Temple's bound for Be₂He₂H₃¹⁴⁺ as a piece of the face-centred cubic lattice

Nuclei 1–7, of charges 1, 4, 2, 1, 2, 1, 4, are fixed at (0,1,2), (1,0,2), (1,1,1), (1,2,0), (2,2,1), (2,3,2) and (3,2,2), in units of 0.6/√2. An electron in ℝ³, at distances r₁, …, r₇ from them, has H = −½Δ − 1/r₁ − 4/r₂ − 2/r₃ − 1/r₄ − 2/r₅ − 1/r₆ − 4/r₇ in atomic units. We enclose its ground energy E from a trial function's mean ⟨H⟩ and variance σ².

Bounds are rounded outwards (lower ones down, upper ones up), and gaps come from the printed numbers. Each basis's ⟨H⟩ and Eckart's numerator are rounded up, and ρ and Eckart's denominator down.

The point group Cs makes the sites within {1,6}, {2,7} and {3,5} equivalent. The distances, which the sums use unrounded, are
site | to 1 | to 2 | to 3 | to 4 | to 5 | to 6 | to 7 | others' charge/distance, summed | ⟨H⟩ in its 1s orbital
1 | 0 | 0.6 | 0.6 | 1.04 | 1.04 | 1.2 | 1.34 | 16.7 | −11.0
2 | 0.6 | 0 | 0.6 | 1.2 | 1.04 | 1.34 | 1.2 | 11.8 | −19.7
3 | 0.6 | 0.6 | 0 | 0.6 | 0.6 | 1.04 | 1.04 | 18.1 | −17.3
4 | 1.04 | 1.2 | 0.6 | 0 | 0.6 | 1.04 | 1.2 | 15.3 | −10.7

The ground state has no node, so the group leaves it unchanged, and all trial functions below are invariant too. If ρ is at most the next level of that symmetry, then ⟨(H−E)(H−ρ)⟩ ≥ 0, so E ≥ ⟨H⟩ − σ²/(ρ − ⟨H⟩) once ⟨H⟩ < ρ. Birman–Schwinger with N Sturmian shells on each of the 7 sites and a bounded tail certifies these floors under the first three such levels:
N | lowest | second | third | time
2 | −29.8 | −22.4 | −17.9 | 20 ms
4 | −22.6 | −17.8 | −13.7 | 30 ms
6 | −21.9 | −16.8 | −13.5 | 90 ms
8 | −21.7 | −16.6 | −13.4 | 0.5 s
10 | −21.64 | −16.48 | −13.39 | 2.5 s
So take ρ = −16.5.

As a first trial function u, add up
e^(−12rᵢ²) for i = 1,6;
e^(−1.5rᵢ²) + 10e^(−12rᵢ²) for i = 2,7;
3e^(−1.5rᵢ²) + 6e^(−12rᵢ²) for i = 3,5;
−2e^(−1.5r₄²) + e^(−12r₄²).
With T = −½Δ and V = T − H, normalized u has ⟨T⟩ = 4.76, ⟨V⟩ = 25.46, ‖Tu‖² = 89.5, 2⟨Tu,Vu⟩ = 372.7 and ⟨V²⟩ = 766.5. So ⟨H⟩ is in [−20.70, −20.69] and σ² = ‖Hu‖² − ⟨H⟩² ≈ 89.5 − 372.7 + 766.5 − 428.3, from unrounded integrals, is at most 55.1, which gives E ≥ −20.70 − 55.1/4.19 ≥ −33.9.

Now give each site Gaussians with exponents 0.3×2.5ʲ, j = 0–31 for s, 1–10 for p, 1–6 for d and 2–4 for f, and keep their combinations of that symmetry; the interval integrals take 17 s. Temple uses the Ritz vector, and Lehmann's bound is Temple's maximized over the basis, which grows in j or in angular momentum, whichever gives the smaller σ². The split is the percentage of σ² within 0.03 of a site, from 0.03 to 0.3, and beyond 0.3 (uncertified).
basis | size | ⟨H⟩ | σ² ≤ | split | Temple | Lehmann | its gap/(−E)
s, j≤3 | 16 | −20.71 | 45.2 | 32/53/15 | −31.5 | −27.5 | 31%
s, j≤6 | 28 | −21.27 | 37.0 | 75/17/8 | −29.1 | −24.7 | 16%
s, j≤10 | 44 | −21.29 | 11.0 | 60/16/24 | −23.6 | −22.9 | 7.5%
s, j≤15 | 64 | −21.292 | 5.01 | 15/33/52 | −22.34 | −22.25 | 4.4%
sp, j≤15 | 174 | −21.568 | 0.946 | 72/8/20 | −21.76 | −21.70 | 0.61%
sp, j≤20 | 194 | −21.5684 | 0.339 | 21/22/57 | −21.636 | −21.627 | 0.27%
spd, j≤20 | 302 | −21.5762 | 0.0781 | 87/4/9 | −21.592 | −21.591 | 0.069%
spd, j≤25 | 322 | −21.57627 | 0.0172 | 43/18/39 | −21.5797 | −21.5793 | 0.014%
spdf, j≤25 | 397 | −21.57641 | 0.00820 | 85/6/9 | −21.5781 | −21.5780 | 0.0074%
spdf, j≤31 | 421 | −21.576410 | 0.00178 | 32/28/40 | −21.57677 | −21.57672 | 0.0014%
In the last row Temple's bound is 0.00178/5.08 ≈ 0.00035 under ⟨H⟩, and beats the Sturmian floor −21.64.

Raising the top exponent from 2.7×10⁹ to 6.5×10¹¹ divides σ² by 4.6 and lifts Temple's bound by 0.0013, while the unrounded ⟨H⟩ moves by less than 10⁻⁹. A missing cusp costs variance in proportion to (charge × ψ)² at the site. The best ψ has |ψ| = 0.44 at {1,6}, |ψ| = 2.4 at {2,7}, |ψ| = 1.3 at {3,5} and |ψ| = 0.25 at {4}, which, counting every site, predicts shares of <1%, 93%, 7% and <1%; within 0.03 of the sites, the row spd, j≤20 has <1%, 92%, 7% and <1%. In the row s, j≤6, Lehmann's vector cuts Temple's error, measured from −21.576410, 2.4-fold although only 67% of it is the wanted state; 30% is the last row's second Ritz state, at −16.4.

Leaving out some of the 421 functions moves the two unrounded bounds as follows:
left out | ⟨H⟩ rises by | Lehmann falls by
j>10 | 8.4×10⁻⁵ | 0.45
exponents up to 0.75 | 2.0×10⁻⁶ | 1.1×10⁻⁵
p | 0.0073 | 0.086
d | 0.0029 | 0.020
f | 0.00014 | 0.0013
those on {1,6} | 0.0019 | 0.044
those on {2,7} | 0.38 | 0.26
those on {3,5} | 0.055 | 0.099
those on {4} | 0.00023 | 0.0042

The second level's floor from N = 2, −22.4, is under E itself and can't serve as ρ. With ρ = −17.8 from N = 4, Temple's last gap would be 0.00047 in place of 0.00035. Ignoring symmetry, ρ couldn't exceed the first excited level, about −19.81 (uncertified), which would widen the gap at least 2.8-fold. Lehmann's method with two levels under ρ = −13.4 gives E ≥ −21.57660. Its floor for the second level of this symmetry, with the second Ritz value, puts that level in [−16.39520, −16.39471], which is [5.18121, 5.18189] above E. By Eckart's inequality, at most (⟨H⟩ − E)/(ρ − E) ≤ 0.00019/5.07 ≤ 3.8×10⁻⁵ of the last Ritz vector's squared norm lies outside the true state. Altogether −21.5766 ≤ E ≤ −21.57641.